Bounds on ground-state correlations in the extended Hubbard model on a two-dimensional net with four-rings, hexagons and three sites per cell at n = 1

Spin-½ electrons move on an infinite two-dimensional lattice with sites A, B and C in each cell. Each cell's bonds, with the far end's cell offset in brackets, are of two types:
  α: A–C, B–C, A–C(0,1), C–B(0,1)
  β: A–B(1,1)
Coordination numbers are 3 for A and B, and 4 for C.

  H = Σ_bonds [−t T_ij + V q_i q_j] + Σ_sites (U/2) q_i²,

with T_ij = Σ_σ (c†_iσ c_jσ + h.c.) and q_i = n_i − 1. Here t = 1, V = 3 and U = 16. There is n = 1 electron per site, and e is the ground-state energy per site. What can be proved about ⟨q(A00)²⟩ and ⟨q(A00) q(C00)⟩ and about other local means, in any ground state averaged over the translations and point symmetries of H? Sites are named by position, so B10 is site B of cell (1,0).

Bounds and proved ranges are rounded outwards (lower ends down, upper ends up). Percentages and ratios come from the printed numbers.

Averaging also over spin rotations and the particle–hole symmetry changes none of the means bounded here. The state's expectation values (moments) have the given density, and obey four more kinds of constraint. Minimizing and maximizing a mean over all symmetric moments that do so is a semidefinite program, whose dual certifies the range.

Positivity: ⟨O†O⟩ ≥ 0 for every O on one bond, and for all linear combinations of the following. Operators are taken from windows: those of radius 0 to 2, counted in bonds, around the sites A00 C00 B01 hold 3, 8 and 17 sites. The largest supplies c_i; b_i. That of radius 1 supplies S_i; {n_i, n_i²}; c_i c_i; c†_i c_j; c_i c_j; q_i c_j; S_i c_j; c†_i c_j c_j; S_i S_j. Here a pair i, j is a bond; b_iσ = (2n_i,−σ − 1)c_iσ; S is the spin. Adjoints and all spin components are included. Positivity is also imposed for all O on the sites A00 C00 C01 B11. These involve 746 moments and give e ≥ −0.3547.

Energy: a ground state lies below every trial state. Uncorrelated sites, filled at random so as to minimize just the on-site terms, have energy 0. A Hartree–Fock state in a doubled cell (local spins up to 0.48, hardly any net spin) gives e ≤ −0.2506. Separate strips holding 9/10 of the bonds, in matrix-product states of bond dimension 120, give e ≤ −0.2690. So the moments' energy is held below −0.2690.

Stationarity: ⟨[H, O]⟩ = 0 for every number-conserving O. A search among O of low degree gave six independent equations with no new moments, raising the bound to −0.3543.

Stability: the state is a ground state of H − μN for some chemical potential μ, so ⟨O†[H − μN, O]⟩ ≥ 0. This is imposed for linear combinations of one-site operators from the window of radius 1. Particle–hole symmetry allows μ = 0, so they may add or remove particles. For Hermitian O it is the sum rule ⟨[O, [H, O]]⟩ ≥ 0:
  O = q(A00) gives 2⟨T(A00,C00)⟩ + ⟨T(A00,B11)⟩ ≥ 0.

The table has the proved ranges as constraints are added, and then as some are weakened again.
constraints | ⟨q(A00)²⟩ | ⟨q(A00) q(C00)⟩ | seconds
single bonds and energy | 0.001 to 0.800 | −0.800 to 0.057 | <0.1
positivity and energy | 0.013 to 0.128 | −0.070 to 0.000 | 3
+ stationarity | 0.027 to 0.101 | −0.063 to −0.004 | 3
+ stability | 0.027 to 0.101 | −0.063 to −0.004 | 4
all four, with the mean-field ceiling −0.2506 | 0.024 to 0.108 | −0.070 to −0.002 | 4
no energy ceiling | 0.000 to 0.921 | −0.867 to 0.005 | 4
no energy ceiling and no stability | 0.000 to 1.000 | −0.917 to 1.000 | 3
For ⟨q(A00)²⟩, stationarity narrows the range by 36%. With no ceiling it is 12 times as wide, and there stability cuts 7.9% of the range. For ⟨q(A00) q(C00)⟩, stationarity narrows the range by 16%. With no ceiling it is 15 times as wide, and there stability cuts 55% of the range.

With all constraints, and P_ij = c†_i↑ c†_i↓ c_j↓ c_j↑ + h.c., the proved ranges are these, beside uncertified values.
mean | bonds apart | proved range | best trial state | mean field
⟨q(A00)²⟩ | 0 | 0.027 to 0.101 | 0.033 | 0.033
⟨q(C00)²⟩ | 0 | 0.032 to 0.129 | 0.049 | 0.044
⟨T(A00,B11)⟩ | 1 | 0.000 to 0.681 | 0.205 | 0.299
⟨T(A00,C00)⟩ | 1 | 0.233 to 0.515 | 0.336 | 0.293
⟨S(A00)·S(C00)⟩ | 1 | −0.376 to −0.074 | −0.325 | −0.239
⟨S(A00)·S(B11)⟩ | 1 | −0.683 to 0.235 | −0.213 | −0.242
⟨S(B00)·S(B01)⟩ | 2 | −0.549 to 0.250 | 0.177 | 0.233
⟨S(A00)·S(B01)⟩ | 2 | −0.514 to 0.250 | 0.209 | 0.233
⟨q(A00) q(C00)⟩ | 1 | −0.063 to −0.004 | −0.012 | −0.011
⟨q(A00) q(B11)⟩ | 1 | −0.069 to 0.007 | −0.008 | −0.011
⟨q(C00) q(C01)⟩ | 2 | −0.047 to 0.062 | −0.00008 | −0.0002
⟨q(A00) q(B00)⟩ | 2 | −0.038 to 0.056 | −0.00006 | −0.00006
⟨q(C00) q(B11)⟩ | 2 | −0.037 to 0.059 | 0.000006 | −0.00006
⟨P(A00,C00)⟩ | 1 | −0.003 to 0.033 | 0.012 | 0.011
⟨P(A00,B11)⟩ | 1 | −0.015 to 0.048 | 0.007 | 0.011

The sign of the spin correlation is antiferromagnetic for ⟨S(A00)·S(C00)⟩, and left open for ⟨S(A00)·S(B11)⟩, ⟨S(B00)·S(B01)⟩ and ⟨S(A00)·S(B01)⟩. The ranges exclude none of the mean-field values. The energy itself is known to 32% of the 0.2690 gained over the uncorrelated sites: −0.3543 ≤ e ≤ −0.2690.